Binary alloy on the honeycomb lattice, with V₁, V₂ and Y

The infinite honeycomb lattice consists of the integer points (x, y) with x − y not divisible by 3, with metric R² = x² + xy + y². Each site has an occupation n = 0 or 1, and H = Σ V nᵢnⱼ + Σ Y nᵢnⱼnₖnₗ, counting each pair once, with couplings labelled by symmetry class. A solute atom has n = 1, and a host atom n = 0. Y acts on every image of the centred triangle (1,−1), (1,0), (2,0), (0,1) (1 per site).

class | R² | example | pairs per site
1 | 1 | (1,0) to (0,1) | 3/2
2 | 3 | (2,0) to (0,1) | 3

Bound the least energy per site E₀ at each concentration θ from 0 to 1, for (V₁, V₂, Y) = (2, 2, 1), (6, 3, −1), (−5, 3, 2), (2, 1, −1), (10, −1, 3), (3, −1, −1) and (6, 1, −3).

With spatial averages θ = ⟨n⟩, P = ⟨nᵢnⱼ⟩ and U = ⟨nᵢnⱼnₖnₗ⟩, the energy per site is E = (3/2)V₁P₁ + 3V₂P₂ + YU. An inequality that holds in every state of a small cluster can be averaged over all the cluster's symmetry images. That makes it a linear constraint on these moments in any configuration, periodic or not. Below, a, b, c, … are the values on a cluster's sites, in order, and brackets give the classes of their pairs. Coexisting domains of two structures attain the chord between their points (θ, E). Kanamori's method proves a chord to be E₀ by writing E minus the chord as a sum of nonnegative terms.

For (2, 2, 1), E = 3P₁ + 6P₂ + U. A search of periodic cells suggests these structures, with moments (θ, P₁, P₂, U):
I: the pure host; (0, 0, 0, 0); E = 0
II: solute atoms only at (0,1), (2,1), with periods (2,2), (−2,4) (8-site 2×2 cell); (1/4, 0, 0, 0); E = 0
III: solute atoms only where y ≡ 0 mod 3 (6-site √3×√3 cell); (1/3, 1/9, 0, 0); E = 1/3
IV: solute atoms only where x + y ≡ 0 mod 2 (4-site cell); (1/2, 1/6, 1/6, 0); E = 3/2
V: host atoms only where x + y ≡ 0 mod 3 (6-site √3×√3 cell); (2/3, 4/9, 1/3, 0); E = 10/3
VI: host atoms only at (0,1), (2,1), with periods (2,2), (−2,4) (8-site 2×2 cell); (3/4, 1/2, 1/2, 0); E = 9/2
VII: the pure solute; (1, 1, 1, 1); E = 10

Chord I–II is exact, as E = 3P₁ + 6P₂ + U ≥ 0.
On the centred triangle a (1,−1), b (1,0), c (2,0), d (0,1) [ab, bc, bd in class 1; ac, ad, cd in 2], the integer N = a+b+c+d has ⟨N⟩ = 4θ and ⟨N²⟩ = 4θ + 6P₁ + 6P₂, so (N−1)(N−2) ≥ 0 gives L₁ = 1 − 4θ + 3P₁ + 3P₂ ≥ 0.
Chord II–III is exact, as E − (4θ − 1) = L₁ + 3P₂ + U ≥ 0.
On the equilateral triangle a (2,0), b (0,1), c (1,2) [all pairs in class 2], (a+b+c−1)(a+b+c−2) ≥ 0 gives L₂ = 1 − 3θ + 3P₂ ≥ 0.
Chord III–IV is exact, as E − (7θ − 2) = L₁ + L₂ + U ≥ 0.
On the sites of L₁, N = a+b+c+d has ⟨N⟩ = 4θ and ⟨N²⟩ = 4θ + 6P₁ + 6P₂, so (N−2)(N−3) ≥ 0 gives L₃ = 3 − 8θ + 3P₁ + 3P₂ ≥ 0.
Chord IV–V is exact, as E − (11θ − 4) = L₂ + L₃ + U ≥ 0.
On (2,0), (0,1) [in class 2], L₄ = ⟨(1−a)(1−b)⟩ = 1 − 2θ + P₂ ≥ 0.
Chord V–VI is exact, as E − (14θ − 6) = L₃ + 3L₄ + U ≥ 0.
On (1,0), (0,1) [in class 1], L₅ = ⟨(1−a)(1−b)⟩ = 1 − 2θ + P₁ ≥ 0.
On the centred triangle a (1,−1), b (1,0), c (2,0), d (0,1) [ab, bc, bd in class 1; abcd in U], L₆ = ⟨ab(1−c)(1−d) + b(1−a)(1−d) + b(1−a)(1−c)⟩ = 2θ − 3P₁ + U ≥ 0.
Chord VI–VII is exact, as E − (22θ − 12) = 6L₄ + 6L₅ + L₆ ≥ 0.

The formation energies E − 10θ are −5/2 (II), −3 (III), −7/2 (IV), −10/3 (V) and −3 (VI). A linear program at fixed θ also bounds E₀, starting from the range that the one-site moment leaves each term alone (Fréchet's inequalities). The table gives its bound at the θ of II, III, IV, V and VI as larger clusters are admitted, and the worst gap there, relative to the 225/256 by which VI beats a random arrangement with the same θ, which has E = 1377/256.

θ | 1/4 | 1/3 | 1/2 | 2/3 | 3/4 | gap
each term alone (Fréchet) | 0 | 0 | 0 | 3 | 9/2 | 171%
plus L on ≤ 3 sites | 0 | 0 | 1 | 3 | 9/2 | 57%
plus L on ≤ 4 sites | 0 | 1/3 | 3/2 | 10/3 | 9/2 | 0

For (6, 3, −1), E = 9P₁ + 9P₂ − U. The candidates are:
I: θ = 0, E = 0
II: θ = 1/4, E = 0
IV: θ = 1/2, E = 3
VI: θ = 3/4, E = 9
VII: θ = 1, E = 17

On the centred triangle a (1,−1), b (1,0), c (2,0), d (0,1) [ac, ad, cd in class 2; abcd in U], ⟨ac(1−d) + ad(1−c) + 3acd(1−b) + cd(1−a)⟩ = 3P₂ − 3U, so L₇ = P₂ − U ≥ 0.
Chord I–II is exact, as E = L₇ + 9P₁ + 8P₂ ≥ 0.
On the centred triangle a (1,−1), b (1,0), c (2,0), d (0,1), add these lines, whose means follow the arrows:
  −(a + b + c + d) → −4θ
  ab + bc + bd → 3P₁
  ac + ad + cd → 3P₂
  −3abcd → −3U
Over 2⁴ states the least sum is −1, so L₈ = 1 − 4θ + 3P₁ + 3P₂ − 3U ≥ 0.
Chord II–IV is exact, as E − (12θ − 3) = (8/3)L₁ + (1/3)L₈ ≥ 0.
On the centred triangle a (1,−1), b (1,0), c (2,0), d (0,1) [ab, bc, bd in 1; ac, ad, cd in 2; abcd in U], L₉ = ⟨a(1−b)(1−c)(1−d) + (1−a)(1−c)(1−d) + (1−a)(1−b)(1−d) + (1−a)(1−b)(1−c)⟩ = 3 − 8θ + 3P₁ + 3P₂ − U ≥ 0.
Chord IV–VI is exact, as E − (24θ − 9) = 2L₃ + L₉ ≥ 0.
Chord VI–VII is exact, as E − (32θ − 15) = 6L₄ + 6L₅ + L₉ ≥ 0.
The formation energies E − 17θ are −17/4 (II), −11/2 (IV) and −15/4 (VI).

For (−5, 3, 2), E = −(15/2)P₁ + 9P₂ + 2U. The candidates are:
I: θ = 0, E = 0
III: θ = 1/3, E = −5/6
VIII: solute atoms only where x − y ≡ 1, 2 mod 6 (4-site cell); (1/2, 1/3, 1/6, 0); E = −1
V: θ = 2/3, E = −1/3
VII: θ = 1, E = 7/2

On the sites of L₁, N = a−b+c+d has ⟨N⟩ = 2θ and ⟨N²⟩ = 4θ − 6P₁ + 6P₂, so N(N−1) ≥ 0 gives L₁₀ = θ − 3P₁ + 3P₂ ≥ 0.
Chord I–III is exact, as E + (5/2)θ = (5/2)L₁₀ + (3/2)P₂ + 2U ≥ 0.
Chord III–VIII is exact, as E − (−θ − 1/2) = (1/2)L₂ + (5/2)L₁₀ + 2U ≥ 0.
On the sites of L₁, N = a−b+c+d has ⟨N⟩ = 2θ and ⟨N²⟩ = 4θ − 6P₁ + 6P₂, so (N−1)(N−2) ≥ 0 gives L₁₁ = 1 − θ − 3P₁ + 3P₂ ≥ 0.
Chord VIII–V is exact, as E − (4θ − 3) = (1/2)L₂ + (5/2)L₁₁ + 2U ≥ 0.
Chord V–VII is exact, as E − ((23/2)θ − 8) = (15/2)L₄ + 2L₆ + (1/2)L₁₁ ≥ 0.
The formation energies E − (7/2)θ are −2 (III), −11/4 (VIII) and −8/3 (V). At θ = 1/2 the linear program's bound, with Fréchet's inequalities always kept, drops from −1 to −9/8 without L₂. No other single L matters there.

For (2, 1, −1), E = 3P₁ + 3P₂ − U. The candidates are:
I: θ = 0, E = 0
II: θ = 1/4, E = 0
IV: θ = 1/2, E = 1
VII: θ = 1, E = 5

Chord I–II is exact, as E = L₇ + 3P₁ + 2P₂ ≥ 0.
Chord II–IV is exact, as E − (4θ − 1) = (2/3)L₁ + (1/3)L₈ ≥ 0.
Chord IV–VII is exact, as E − (8θ − 3) = L₉ ≥ 0.
The formation energies E − 5θ are −5/4 (II) and −3/2 (IV).

For (10, −1, 3), E = 15P₁ − 3P₂ + 3U. The candidates are:
I: θ = 0, E = 0
IX: solute atoms only where x − y ≡ 1 mod 3 (2-site cell); (1/2, 0, 1/2, 0); E = −3/2
VI: θ = 3/4, E = 6
VII: θ = 1, E = 15

On the sites of L₈, add:
  2(a + c + d) → 6θ
  −(ab + bc + bd) → −3P₁
  −2(ac + ad + cd) → −6P₂
  3abcd → 3U
Over 2⁴ states the least sum is 0, so L₁₂ = 2θ − P₁ − 2P₂ + U ≥ 0.
Chord I–IX is exact, as E + 3θ = (3/2)L₁₂ + (33/2)P₁ + (3/2)U ≥ 0.
Chord IX–VI is exact, as E − (30θ − 33/2) = (33/2)L₅ + (3/2)L₁₂ + (3/2)U ≥ 0.
Chord VI–VII is exact, as E − (36θ − 21) = 21L₅ + (3/2)L₆ + (3/2)L₁₂ ≥ 0.
The formation energies E − 15θ are −9 (IX) and −21/4 (VI).

For (3, −1, −1), E = (9/2)P₁ − 3P₂ − U. The candidates are:
I: θ = 0, E = 0
IX: θ = 1/2, E = −3/2
VII: θ = 1, E = 1/2

On the sites of L₈, add:
  ab + bc + bd → 3P₁
  −3abcd → −3U
Over 2⁴ states the least sum is 0, so L₁₃ = P₁ − U ≥ 0.
Chord I–IX is exact, as E + 3θ = (3/2)L₁₂ + (5/2)L₁₃ + (7/2)P₁ ≥ 0.
Chord IX–VII is exact, as E − (4θ − 7/2) = (7/2)L₅ + (3/2)L₁₂ + (5/2)L₁₃ ≥ 0.
At θ = 1/2 the linear program's bound drops from −3/2 to −5/3 without L₁₃. No other single L matters there.

For (6, 1, −3), E = 9P₁ + 3P₂ − 3U. The candidates are:
I: θ = 0, E = 0
II: θ = 1/4, E = 0
X: solute atoms only where 2x − 5y ≡ 1, 2, 5, 13, 16, 17 mod 24 (16-site cell); (3/8, 0, 1/6, 0); E = 1/2
XI: solute atoms only at (0,−4), (0,−1), (−4,0), (4,0), (8,0), (0,1), (2,1), (5,1), (1,3), (1,5), (0,7), (1,8), with periods (3,3), (−6,9) (30-site cell); (2/5, 0, 2/9, 0); E = 2/3
XII: solute atoms only at (0,−4), (1,−3), (−1,−2), (2,−2), (−3,−1), (0,−1), (−2,0), (2,0), (0,1), (3,1), (5,1), (−2,2), (1,2), (−1,3), (2,3), (4,3), (0,4), (1,5), (3,5), (0,7), with periods (−4,8), (9,0) (48-site cell); (5/12, 0, 19/72, 0); E = 19/24
XIII: solute atoms only at (0,−4), (1,−3), (−1,−2), (2,−2), (−3,−1), (0,−1), (4,−1), (6,−1), (−5,0), (−2,0), (2,0), (7,0), (−4,1), (0,1), (3,1), (5,1), (−2,2), (1,2), (6,2), (−4,3), (−1,3), (2,3), (4,3), (−3,4), (0,4), (−2,5), (1,5), (−1,6), (0,7), (2,7), with periods (−5,10), (8,5) (70-site cell); (3/7, 0, 31/105, 0); E = 31/35
XIV: solute atoms only at (0,−8), (1,−7), (2,−6), (3,−5), (0,−4), (4,−4), (−2,−3), (1,−3), (5,−3), (−1,−2), (2,−2), (−3,−1), (0,−1), (4,−1), (6,−1), (−5,0), (−2,0), (2,0), (7,0), (−4,1), (0,1), (3,1), (5,1), (8,1), (−6,2), (−2,2), (1,2), (6,2), (−4,3), (−1,3), (2,3), (4,3), (−3,4), (0,4), (5,4), (−2,5), (1,5), (3,5), (−1,6), (0,7), (2,7), (1,9), with periods (−6,12), (9,6) (96-site cell); (7/16, 0, 23/72, 0); E = 23/24
IX: θ = 1/2, E = 3/2
VII: θ = 1, E = 9

Chord I–II is exact, as E = 3L₇ + 9P₁ ≥ 0.
Chord II–X is exact, as E − (4θ − 1) = L₁ + 3L₁₃ + 3P₁ ≥ 0.
On a (−1,0), b (1,0), c (2,0), d (−1,1), e (0,1), f (2,1), g (−2,2), k (0,2), l (1,2), add:
  −(c + l) − 3(a + b + d + e + g + k) → −20θ
  5de + 2(ad + be + cf + dg + ek + fl) + bc + kl → 19P₁
  2(ae + bd + dk + eg) + ag + bk + cl − (ce + el) → 9P₂
  ab + gk − 2ef → 0, in a further class 3, with R² = 4
  ak + bg − (cd + dl) → 0, in a further class 4, with R² = 7
  ac + gl − 2df → 0, in a further class 5, with R² = 9
  −4(adeg + bdek) → −8U
Over 2⁹ states the least sum is −6, so L₁₄ = 6 − 20θ + 19P₁ + 9P₂ − 8U ≥ 0.
Chord X–XI is exact, as E − ((20/3)θ − 2) = (1/3)L₁₃ + (1/3)L₁₄ + (7/3)P₁ ≥ 0.
On a cluster of 13 sites, optimized weights (not listed), checked on all 2¹³ states, give L₁₅ = 28 − 90θ + 85P₁ + 36P₂ − 58U ≥ 0.
Chord XI–XII is exact, as E − ((15/2)θ − 7/3) = (1/12)L₁₅ + (23/12)P₁ + (11/6)U ≥ 0.
On the sites of L₈, add:
  −2(a + c + d) − 3b → −9θ
  2(ab + bc + bd) → 6P₁
  ac + ad + cd → 3P₂
  −3abcd → −3U
Over 2⁴ states the least sum is −3, so L₁₆ = 1 − 3θ + 2P₁ + P₂ − U ≥ 0.
Chord XII–XIII is not proved: E − ((79/10)θ − 113/45) = (11/180)L₁₅ + (4/5)L₁₆ + (397/180)P₁ + (121/90)U ≥ 0 falls 1/90 short.
Chord XIII–XIV is not proved: E − ((122/15)θ − 353/135) = (13/270)L₁₅ + (19/15)L₁₆ + (641/270)P₁ + (143/135)U ≥ 0 falls 2/135 short.
Chord XIV–IX is not proved: E − ((26/3)θ − 77/27) = (1/54)L₁₅ + (7/3)L₁₆ + (149/54)P₁ + (11/27)U ≥ 0 falls 1/54 short, at moments (4/9, 0, 1/3, 0) for which no structure was found.
Chord IX–VII is exact, as E − (15θ − 6) = 3L₅ + 3L₁₆ ≥ 0.
The formation energies E − 9θ are −9/4 (II), −23/8 (X), −44/15 (XI), −71/24 (XII), −104/35 (XIII), −143/48 (XIV) and −3 (IX). At θ = 1/2 the linear program's bound drops from 3/2 to 17/12 without L₁₆. No other single L matters there.

The searches whose results were kept took 5 s.